Rydberg blockade on a 25-site patch of the maple-leaf lattice, at detuning Δ = 1

25 atoms sit on a triangular grid of spacing 1 (dots are empty):
 .   .   1   .   2   3
   .   4   5   6   7
 8   9  10  11  12   .
  13  14   .  15  16
 .  17  18  19  20   .
  21  22  23  24   .
 .   .   .  25   .   .
A radius of 1.9 blockades 87 pairs. No such pair may be doubly excited. In units of half the Rabi frequency, H = −Σ σˣᵢ − Δk on the allowed configurations, where k counts excited atoms and Δ = 1. Bound the lowest energy E₀.

Bounds, including those on Hψ/ψ, ⟨k⟩ and the cliques' levels, are rounded outwards (lower ones down, upper ones up). Widths come from the printed bounds.

Keeping the blockade only inside the cliques {1,4,5,10}, {2,3,6,7}, {8,9,13,14}, {11,12,15,16}, {17,18,21,22}, {19,23,24,25}, {20} enlarges the space, which can only lower the energy. Each clique is then a superatom whose drive grows as √size, with lowest level −(1 + √(1 + 4×4))/2 > −2.562 and −(1 + √(1 + 4×1))/2 > −1.619, so E₀ ≥ −6×2.562 − 1.619 = −16.991.

Off-diagonal elements are ≤ 0, so E₀ ≥ min Hψ/ψ for any ψ > 0 (Barta). The N(k) configurations with k excitations leave at most F(k) atoms free to be excited. Take ψ = 0.69ᵏ. Then Hψ/ψ (last column) is lowest for an excited set that leaves the most free:
k | N | such a set | its free atoms | F | −k/0.69 − k − 0.69F ≥
0 | 1 | {} | {1…25} | 25 | −17.25
1 | 25 | {3} | {1,4,5,8…25} | 21 | −16.94
2 | 213 | {1,3} | {8,9,11…25} | 17 | −16.63
3 | 774 | {1,3,8} | {11,12,15…25} | 13 | −16.32
4 | 1251 | {1,3,8,21} | {11,12,15,16,19,20,23,24,25} | 9 | −16.01
5 | 866 | {1,2,11,20,25} | {8,9,13,17,18,21} | 6 | −16.39
6 | 218 | {1,2,8,11,20,25} | {17,18,21} | 3 | −16.77
7 | 10 | {1,2,8,11,17,20,25} | {} | 0 | −17.15
So this ψ gives E₀ ≥ −17.25. From above, ψ = 0.65ᵏ weights the rows by N×0.4225ᵏ ≈ 1, 10.6, 38.0, 58.4, 39.9, 11.7, 1.24, 0.0240. The unrounded weights give ⟨k⟩ ≥ 3.030, so E₀ ≤ −(1 + 2/0.65)⟨k⟩ ≤ −12.35.

Now let ψ be any function of k. Barta gives E₀ ≥ −16.37 if every ratio r(k) = ψ(k+1)/ψ(k) has F(k)r(k) ≤ 16.37 − k − k/r(k−1). Rounding each down:
  r(0) = 16.37/25 → 0.654
  r(1) = (16.37 − 1 − 1/0.654)/21 → 0.659
  r(2) = (16.37 − 2 − 2/0.659)/17 → 0.666
  r(3) = (16.37 − 3 − 3/0.666)/13 → 0.681
  r(4) = (16.37 − 4 − 4/0.681)/9 → 0.721
  r(5) = (16.37 − 5 − 5/0.721)/6 → 0.739
  r(6) = (16.37 − 6 − 6/0.739)/3 → 0.75
and finally 16.37 − 7 − 7/0.75 ≈ 0.037 ≥ 0. This is a tridiagonal eigenproblem with squared off-diagonals (k+1)F(k) = 25, 42, 51, 52, 45, 36, 21. Rayleigh's upper bound replaces F(k) by its mean (k+1)N(k+1)/N(k), giving 25, 2²×213/25 ≈ 34.1, 3²×774/213 ≈ 32.7, 4²×1251/774 ≈ 25.9, 5²×866/1251 ≈ 17.3, 6²×218/866 ≈ 9.06, 7²×10/218 ≈ 2.25.

Barta's and Rayleigh's bounds, each optimized separately, with parameters counted after symmetry and widths relative to the 6.2399 that driving provably gains below −7:
  ψ(k), from the two tridiagonal eigenvalues (7 parameters): [−16.3629, −12.4494], 63%
  a factor per excited atom (25 parameters, 0.3 s): [−16.1420, −13.1291], 48%
  × a function of k (31 parameters, 0.4 s): [−14.9748, −13.1491], 29%
  × a factor per free atom (55 parameters, 2 s): [−13.7295, −13.2255], 8.1%
  eigenvector (all 3358 configurations): [−13.2400, −13.2399]

Eigenvectors also give E₀ ≥ −12.3245 at Δ = 0.75 and −14.2756 at 1.25. By concavity in Δ, the ground state's ⟨k⟩ lies between 4(13.2399 − 12.3245) = 3.6616 and 4(14.2756 − 13.2399) = 4.1428.